Handy–Bessis bounds for a superconducting island with Josephson energy −20 cos φ − 0.8 cos 2φ + 6 sin 2φ

A superconducting island has H = 4n² + V in units of its charging energy e²/2C, with V = −20 cos φ − 0.8 cos 2φ + 6 sin 2φ. The phase φ has period 2π, and n = −i d/dφ counts Cooper pairs, with no cut-off. V has a local minimum of −23.3 at φ ≈ −0.385; a local maximum of 22.2 at φ ≈ −2.69. Bound the lowest level, E₀.

Bounds, including derived ones, are rounded outwards (lower ones down, upper ones up). Widths come from the printed numbers.

The lowest state has no node, so cₜ = ∫ψ cos tφ dφ and sₜ = ∫ψ sin tφ dφ are the moments of a positive measure. For a test function h, (H − E)h = R with
  R = −4h″ + (−20 cos φ − 0.8 cos 2φ + 6 sin 2φ − E)h.
At E = E₀, ∫Rψ dφ = 0. Taking h = cos tφ and sin tφ gives
  −0.4cₜ₊₂ − 10cₜ₊₁ + [4t² − E]cₜ − 10cₜ₋₁ − 0.4cₜ₋₂ + 3sₜ₊₂ − 3sₜ₋₂ = 0
  −3cₜ₊₂ + 3cₜ₋₂ − 0.4sₜ₊₂ − 10sₜ₊₁ + [4t² − E]sₜ − 10sₜ₋₁ − 0.4sₜ₋₂ = 0
With c₀ = 1, in terms of E, c₁, s₁ and c₂,
  s₂ = (5E + 100c₁ + 4c₂)/30
  s₃ = (2250 − 50E − 1720c₁ + 225Ec₁ − 543s₁ − 30Es₁ + 2210c₂)/687
  c₃ = (−100 − 125E − 2239c₁ − 10Ec₁ + 360s₁ − 75Es₁ − 200c₂)/229
  s₄ = (−408780 − 257930E − 1145E² − 3984100c₁ − 67900Ec₁ + 795600s₁ − 165750Es₁ − 1480744c₂ + 50609Ec₂)/157323
  c₄ = (−1003782 + 141600E − 5725E² + 3094000c₁ − 225000Ec₁ − 144000s₁ + 30000Es₁ − 918440c₂ − 9160Ec₂)/104882

Their Toeplitz matrix must be positive. Where that fails, some h has R > 0, which the integral above forbids at E₀. At E = −18,
  h = 2.8 + 0.4 sin φ + cos 2φ − sin 2φ
  h″ = −0.4 sin φ − 4 cos 2φ + 4 sin 2φ
  R = 47 − 64.8 cos φ + 18.96 sin φ + 31.76 cos 2φ − 21.2 sin 2φ − 11.2 cos 3φ + 9.84 sin 3φ + 2.6 cos 4φ + 3.4 sin 4φ
R is positive, with minimum 0.53 at φ ≈ −0.374. As h > 0 too, the local energy E + R/h exceeds E, and E₀ > −18 (Barta).
At E = −15.7,
  h = 1980 + 2500 cos φ − 630 sin φ + 900 cos 2φ − 640 sin 2φ + 140 cos 3φ − 300 sin 3φ − cos 4φ − 100 sin 4φ
  h″ = −2500 cos φ + 630 sin φ − 3600 cos 2φ + 2560 sin 2φ − 1260 cos 3φ + 2700 sin 3φ + 16 cos 4φ + 1600 sin 4φ
  R = 3806 − 3196 cos φ + 937 sin φ + 246.4 cos 2φ + 935 sin 2φ − 862 cos 3φ − 358 sin 3φ + 80.3 cos 4φ − 2014 sin 4φ + 854 cos 5φ + 1540 sin 5φ + 300.4 cos 6φ + 37 sin 6φ
R is positive, with minimum 17 at φ ≈ −0.429. Also h > 0, so E₀ > −15.7.
At E = −15.1,
  h = −1320 − 2230 cos φ + 710 sin φ − 800 cos 2φ + 550 sin 2φ − 100 cos 3φ + 200 sin 3φ + cos 4φ + 100 sin 4φ
  h″ = 2230 cos φ − 710 sin φ + 3200 cos 2φ − 2200 sin 2φ + 900 cos 3φ − 1800 sin 3φ − 16 cos 4φ − 1600 sin 4φ
  R = 4338 − 4531 cos φ + 1875 sin φ − 224.4 cos 2φ + 42 sin 2φ + 1642 cos 3φ − 3254 sin 3φ − 250.9 cos 4φ + 3290 sin 4φ − 570 cos 5φ − 1380 sin 5φ − 300.4 cos 6φ − 37 sin 6φ
R is positive, with minimum 29 at φ ≈ 0.0832. Here h changes sign at φ ≈ −2.23 and 1.58. Kept only where h < 0, so that hR < 0, the test function is a trial state of energy below E, so E₀ < −15.1.
The table has the best bounds found as more moments are used, each with an exactly checked h. Diagonalization guides the search for E. The interval's width is relative to the first excitation energy, E₁ − E₀ ≈ 13.6.

moments up to | matrix size | E₀ | width | seconds
harmonic 2 | 3 | [−23.3, 22.3] | 3.4 | 0.03
harmonic 4 | 5 | [−17.6, −10.2] | 0.54 | 0.03
harmonic 6 | 7 | [−15.60, −15.18] | 0.031 | 0.05
harmonic 8 | 9 | [−15.403, −15.389] | 0.0010 | 0.07
harmonic 10 | 11 | [−15.39598, −15.39575] | 1.7×10⁻⁵ | 0.1
harmonic 12 | 13 | [−15.3958642, −15.3958619] | 1.7×10⁻⁷ | 0.1

Let E* be the lowest level for V = −20 cos φ − 0.4 cos 2φ + 6 sin 2φ. With test functions h,
  R = −4h″ + (−20 cos φ − 0.4 cos 2φ + 6 sin 2φ − E)h
  −0.2cₜ₊₂ − 10cₜ₊₁ + [4t² − E]cₜ − 10cₜ₋₁ − 0.2cₜ₋₂ + 3sₜ₊₂ − 3sₜ₋₂ = 0
  −3cₜ₊₂ + 3cₜ₋₂ − 0.2sₜ₊₂ − 10sₜ₊₁ + [4t² − E]sₜ − 10sₜ₋₁ − 0.2sₜ₋₂ = 0
  s₂ = (5E + 100c₁ + 2c₂)/30
  s₃ = (2250 − 25E − 1310c₁ + 225Ec₁ − 612s₁ − 15Es₁ + 2240c₂)/678
  c₃ = (−50 − 125E − 2256c₁ − 5Ec₁ + 330s₁ − 75Es₁ − 100c₂)/226
At E = −18,
  h = 3 + 0.4 sin φ + cos 2φ − sin 2φ
  h″ = −0.4 sin φ − 4 cos 2φ + 4 sin 2φ
  R = 50.8 − 68.8 cos φ + 18.88 sin φ + 32.8 cos 2φ − 20 sin 2φ − 11.2 cos 3φ + 9.92 sin 3φ + 2.8 cos 4φ + 3.2 sin 4φ
R is positive, with minimum 0.69 at φ ≈ −0.401. Also h > 0, so E* > −18.
At E = −8,
  h = −1 − 4 cos φ − cos 2φ + sin 2φ
  h″ = 4 cos φ + 4 cos 2φ − 4 sin 2φ
  R = 35.2 − 17.2 cos φ − 22 sin φ + 16.4 cos 2φ + 18 sin 2φ + 10.8 cos 3φ − 22 sin 3φ − 2.8 cos 4φ − 3.2 sin 4φ
R is positive, with minimum 1.3 at φ ≈ −1.28. Here h changes sign at φ ≈ ±1.57, so E* < −8.
Moments up to harmonic 12 put E* in [−15.2112329, −15.2112307], and E* − E₀ in [0.1846290, 0.1846335].